Free energy of a mixed-spin Heisenberg cluster on a 2×3 square grid

Quantum spins a, c, d, f of size 3/2 and b, e of size 1/2 have H = ΣJ S·S′ = a·b + a·d + b·c + b·e + c·f + d·e + e·f. With ħ and Boltzmann's constant 1, bound F = −T ln Z at T = 3.

Bounds are rounded outwards (lower ones down, upper ones up), and the gaps between them come from the printed numbers.

There are 4⁴ × 2² = 1024 states. With X = S(S + 1) = 15/4 and 3/4, the means mₙ of Hⁿ over them are m₁ = 0, m₂ = ΣJ²XX′/3 = (4×(3/4)×(15/4) + 2×(15/4)² + (3/4)²)/3 = 213/16 and, with no triangles, m₃ = −ΣJ³XX′/6 = −(4×(3/4)×(15/4) + 2×(15/4)² + (3/4)²)/6 = −213/32. Exact integer traces give the next ones as 117921/256, −188835/256, 96685893/4096, −608624163/8192.

Adding angular momenta, b·(a + c + e) ≥ −9/4, d·(a + e) ≥ −9/2 and f·(c + e) ≥ −9/2, so H ≥ −45/4. Parallel spins give the ceiling 31/4.

Z/1024 is the mean over the spectrum of φ(x) = exp(−(1/3)x), whose derivatives alternate in sign. A Gauss, Radau or Lobatto rule replaces the spectrum by a few weighted nodes with the same first K moments. It fixes none, one or both of those two ends as nodes, and the others are the roots of an orthogonal polynomial. By Hermite's remainder it overestimates Z if it has a node at −45/4, and otherwise underestimates it.
K = 2: Radau gives (71/746) φ(−45/4) + (675/746) φ(71/60) ≈ 4.047 + 0.610, so F ≥ −25.410.
   Radau gives (961/1174) φ(−213/124) + (213/1174) φ(31/4) ≈ 1.451 + 0.014, so F ≤ −21.939.
K = 3: Lobatto gives 0.044834 φ(−45/4) + 0.8320 φ(−213/394) + 0.12312 φ(31/4) ≈ 1.9064 + 0.9963 + 0.0093, so F ≥ −24.001.
   Gauss, from the roots of 16x² + 8x − 213, gives 0.46582 φ((−1 − √214)/4) + 0.53418 φ((−1 + √214)/4) ≈ 1.713 + 0.172, so F ≤ −22.696.
K = 4: Radau, from the roots of 326032x² − 553984x − 3491851, gives 0.0192812 φ(−45/4) + 0.5814965 φ(−2.531530) + 0.39922 φ(4.2307) ≈ 0.81986 + 1.35215 + 0.09744, so F ≥ −23.254.
   Radau, from the roots of 92016x² + 342368x − 715893, gives 0.28621 φ(−5.2131) + 0.6456 φ(1.492) + 0.06820 φ(31/4) ≈ 1.6269 + 0.3926 + 0.0052, so F ≤ −22.910.
K = 5: Lobatto, from the roots of x² + 1.516x − 8.972, gives 0.010530 φ(−45/4) + 0.4000 φ(−3.848) + 0.53726 φ(2.332) + 0.052227 φ(31/4) ≈ 0.448 + 1.442 + 0.247 + 0.004, so F ≥ −23.079.
   Gauss, from the roots of x³ + 1.49498x² − 33.8537x − 13.2457, gives 0.158168 φ(−6.43557) + 0.6067 φ(−0.3864) + 0.2351 φ(5.327) ≈ 1.3513 + 0.6901 + 0.0398, so F ≤ −22.993.
K = 6: Radau, from the roots of x³ − 1.6059x² − 28.585x + 19.965, gives 0.006277 φ(−45/4) + 0.26199 φ(−4.9635) + 0.5643 φ(0.6834) + 0.1674 φ(5.886) ≈ 0.267 + 1.370 + 0.449 + 0.024, so F ≥ −23.035.
   Radau, from the roots of x³ + 6.0169x² − 17.029x − 48.426, gives 0.086930 φ(−7.4315) + 0.48859 φ(−1.9416) + 0.3858 φ(3.356) + 0.03870 φ(31/4) ≈ 1.0351 + 0.9333 + 0.1260 + 0.0029, so F ≤ −23.016.

Twenty traces took 0.4 s. Gaps are relative to −T ln 1024 − F, which is 2.23 at the last row's midpoint.
K | F ≥ | F ≤ | gap
6 | −23.035 | −23.016 | 0.85%
7 | −23.0253 | −23.0217 | 0.16%
8 | −23.02364 | −23.02302 | 0.028%
9 | −23.023319 | −23.023225 | 0.0042%
10 | −23.023275 | −23.023261 | 0.00063%
11 | −23.0232681 | −23.0232662 | 8.5×10⁻⁵%
For the lower bound at K = 6, the bond-by-bond floor −53/4 gives −23.043, and the floor −10.82 from a certified diagonalization gives −23.034.

The susceptibility has χT = tr M²e^(−H/T)/Z, with M = ΣSᶻ. The same rules bound that trace, on the spectrum weighted by M², and it is divided by the opposite bound on Z. The mean of M² over all states is ΣX/3 = 11/2, that of M²H is (2/9)ΣJXX′ = 71/8, and higher powers of H give 2541/32, 37241/128, 1422751/512, 26477451/2048. With K = 12:
T | F ≥ | F ≤ | χT ≥ | χT ≤
12 | −83.739 | −83.738 | 4.784 | 4.785
6 | −42.715 | −42.714 | 4.126 | 4.127
3 | −23.024 | −23.023 | 3.023 | 3.024
3/2 | −14.527 | −14.526 | 1.662 | 1.664
3/4 | −11.71 | −11.66 | 0.66 | 0.78